The curvature of the energy in N for hard-core bosons on a graph of five sites and eight bonds

The bonds ⟨ij⟩ are 1–2, 1–3, 2–3, 2–4, 2–5, 3–4, 3–5, 4–5. N bosons, at most one to a site, have H = Σ [V nᵢnⱼ − t(bᵢ†bⱼ + bⱼ†bᵢ)]. With E(N) the lowest eigenvalue, is G = E(N + 1) + E(N − 1) − 2E(N) positive?
  N = 2; t = 1; V = −4

Bounds are rounded outwards (lower ones down, upper ones up). Percentages come from the rounded numbers as printed.

Take N = 1. No off-diagonal element is positive, so by Perron–Frobenius some ground state is nonnegative and has every symmetry. Up to the site permutations (2 3) and (4 5), the amplitudes (with their weights) are ψ₁ on 10000 (1), ψ₂ on 01000 (2), ψ₃ on 00010 (2). The weight w counts the configurations that share an amplitude. H is symmetric for the squared norm Σ wψ², and ⟨H⟩ = Σ wψ(Hψ)/Σ wψ². On the amplitudes, H acts as
  (Hψ)₁ = −2ψ₂
  (Hψ)₂ = −ψ₁ − ψ₂ − 2ψ₃
  (Hψ)₃ = −2ψ₂ − ψ₃
For any positive ψ, the lowest level is a weighted average of the entry-by-entry ratios Hψ/ψ, as the overlap of ψ with that nonnegative ground state shows. So the least ratio is a lower bound (Barta), while ⟨H⟩ is an upper bound. ψ = (9, 15, 13) gives Hψ = (−30, −50, −43), with ratios of about −3.33, −3.33, −3.31. The least gives E(1) ≥ −10/3 ≥ −3.3334, and ⟨H⟩ = (−270 − 1500 − 1118)/(81 + 450 + 338) = −2888/869 ≤ −3.3233.

Take N = 2. The amplitudes (with their weights) are ψ₁ on 11000 (2), ψ₂ on 10010 (2), ψ₃ on 01100 (1), ψ₄ on 01010 (4), ψ₅ on 00011 (1). Now
  (Hψ)₁ = −5ψ₁ − 2ψ₂ − ψ₃
  (Hψ)₂ = −2ψ₁ − ψ₂ − 2ψ₄
  (Hψ)₃ = −2ψ₁ − 4ψ₃ − 4ψ₄
  (Hψ)₄ = −ψ₂ − ψ₃ − 6ψ₄ − ψ₅
  (Hψ)₅ = −4ψ₄ − 4ψ₅
ψ = (19, 14, 38, 33, 30) gives Hψ = (−161, −118, −322, −280, −252), with ratios of about −8.47, −8.43, −8.47, −8.48, −8.4. The least gives E(2) ≥ −280/33 ≥ −8.4849, and ⟨H⟩ = (−6118 − 3304 − 12236 − 36960 − 7560)/(722 + 392 + 1444 + 4356 + 900) ≤ −8.4691.

Take N = 3. The amplitudes (with their weights) are ψ₁ on 11100 (1), ψ₂ on 11010 (4), ψ₃ on 10011 (1), ψ₄ on 01110 (2), ψ₅ on 01011 (2). Now
  (Hψ)₁ = −12ψ₁ − 4ψ₂
  (Hψ)₂ = −ψ₁ − 10ψ₂ − ψ₃ − ψ₄
  (Hψ)₃ = −4ψ₂ − 4ψ₃ − 2ψ₅
  (Hψ)₄ = −2ψ₂ − 13ψ₄ − 2ψ₅
  (Hψ)₅ = −ψ₃ − 2ψ₄ − 13ψ₅
ψ = (14, 12, 11, 40, 37) gives Hψ = (−216, −185, −166, −618, −572), with ratios of about −15.43, −15.42, −15.09, −15.45, −15.46. The least gives E(3) ≥ −572/37 ≥ −15.4595, and ⟨H⟩ = (−3024 − 8880 − 1826 − 49440 − 42328)/(196 + 576 + 121 + 3200 + 2738) ≤ −15.4440.

Hence G ≥ −15.4595 − 3.3334 − 2·(−8.4691) = −1.8547 and G ≤ −15.444 − 3.3233 − 2·(−8.4849) = −1.7975, a range of 3.1% of the uncertified numerical value −1.829. So G < 0, and N = 2 minimizes E − μN at no chemical potential μ.